Is there a gap in a chain that penalizes one entangled pair state?

Each site of an infinite chain has the states |0⟩, |1⟩, |2⟩, |3⟩, and H = Σhᵢ, where hᵢ acts on 2 consecutive sites as P₁ + P₂, with orthogonal projectors on
P₁: |03⟩ − 2|10⟩ + |21⟩ + 2|32⟩
P₂: the span of |13⟩, |20⟩
Bound Δ, the infimum of the positive spectrum over all finite defects and domain walls between zero-energy states.

All bounds are rounded outwards (lower ones down, upper ones up). The percentage width comes from the printed bounds, as does the percentage after “at least”, which is rounded down.

The moves conserve the count N(1) + N(3). Up to period 3, the repeating patterns on which no term acts are 0, 1, 2, 3, 023 and 123.

Upper bounds. H maps a finite defect in such patterns only to other shapes and positions of it, and any positive level among these is at least Δ (z is the Bloch phase per step, tried at ±1). A search of hundreds of defects for low levels gave these examples:
- …000 3 222…, …000 10 222… and …000 21 222… form a closed class, which travels in steps of 1. On it 10H = [[5+2z+2z⁻¹,−2−4z⁻¹,1+2z⁻¹], [−2−4z,4,−2], [1+2z,−2,1]]. At z = −1 there are 2 zero modes, and the next level is 3/5.
- …111 0 333…, …111 21 333… and …111 32 333… form a closed class, which travels in steps of 1. On it 10H = [[5−2z−2z⁻¹,−2+z⁻¹,−4+2z⁻¹], [−2+z,11,2], [−4+2z,2,14]]. At z = 1 the lowest level is (8 − 3√6)/10 ≤ 0.0651531.

On 3 sites, h₁+h₂ splits the strings on which it acts into connected classes:
003 010 021 032 102 212 322 (and 1 more with this spectrum): [[1,−2,1,2,0,0,0], [−2,4,−2,−4,0,0,0], [1,−2,1,2,0,0,0], [2,−4,2,5,−2,1,2], [0,0,0,−2,4,−2,−4], [0,0,0,1,−2,1,2], [0,0,0,2,−4,2,4]]/10, eigenvalues 0 (×5), 4/5, 6/5
013 (and 11 more with this spectrum): 1
030 100 203 210 221 232 320 (and 1 more with this spectrum): [[1,−2,0,1,0,0,2], [−2,4,0,−2,0,0,−4], [0,0,11,−2,1,2,0], [1,−2,−2,5,−2,−4,2], [0,0,1,−2,1,2,0], [0,0,2,−4,2,4,0], [2,−4,0,2,0,0,14]]/10, characteristic polynomial x³(50x⁴ − 200x³ + 273x² − 146x + 25), eigenvalues 0 (×3), 0.328, 0.702, 1.30, 1.67

Lower bounds. Let εₘ be the least nonzero level of m consecutive terms with open ends. Terms more than 1 apart commute, so their products are ≥ 0, and ‖h‖ ≤ 1. Squaring the block and adding its translates, as Knabe did, then gives Δ ≥ (mεₘ − 1)/(m − 1), which no length below makes positive. More flexibly, a semidefinite program makes Σᵢⱼhᵢhⱼ/(m − |i − j|) − γΣhᵢ/m + Y⊗1 − 1⊗Y ≥ 0 on the block, where Y acts on the excited states of m − 1 terms, within each class of strings that they connect. Over all translates Y cancels and only distant products are missing, so H² ≥ γH and Δ ≥ γ.
m | largest matrix | εₘ ≥ | in the class of | unknowns in Y | γ | seconds
2 | 7 | 0.3281 | 030 | 3 | fails (≈ −0.19) | 0.02
3 | 28 | 0.1931 | 0300 | 38 | 0.0144 | 0.2
4 | 58 | 0.1398 | 03000 | 441 | 0.0651530 | 0.8
5 | 232 | 0.1138 | 030000 | – | not run | 0.4

What mattered at m = 4. Each version of that inequality is limited by a worst block state (uncertified), whose products at distance 0, 1, … add up to about the best γ, in units of its energy. With Y = 0 it has 13, 37, 37, 13% of its energy on successive terms (averaged over degenerate states), whereas Y forces equal shares.
version | % of its energy in the leading parts of h | products by distance | γ
Y = 0 | P₁: 61, P₂: 39 | 1.000, −1.147, ≈0, ≈0 | none
no products beyond distance 1 | P₁: 59, P₂: 41 | 1.000, −1.013 | none
full | P₁: 64, P₂: 36 | 1.0000, −0.9348, ≈0, ≈0 | 0.0651530

So 0.0651530 ≤ Δ ≤ 0.0651531, a width of under 0.001% of the upper bound. The level ε₅ exceeds Δ by at least 74%.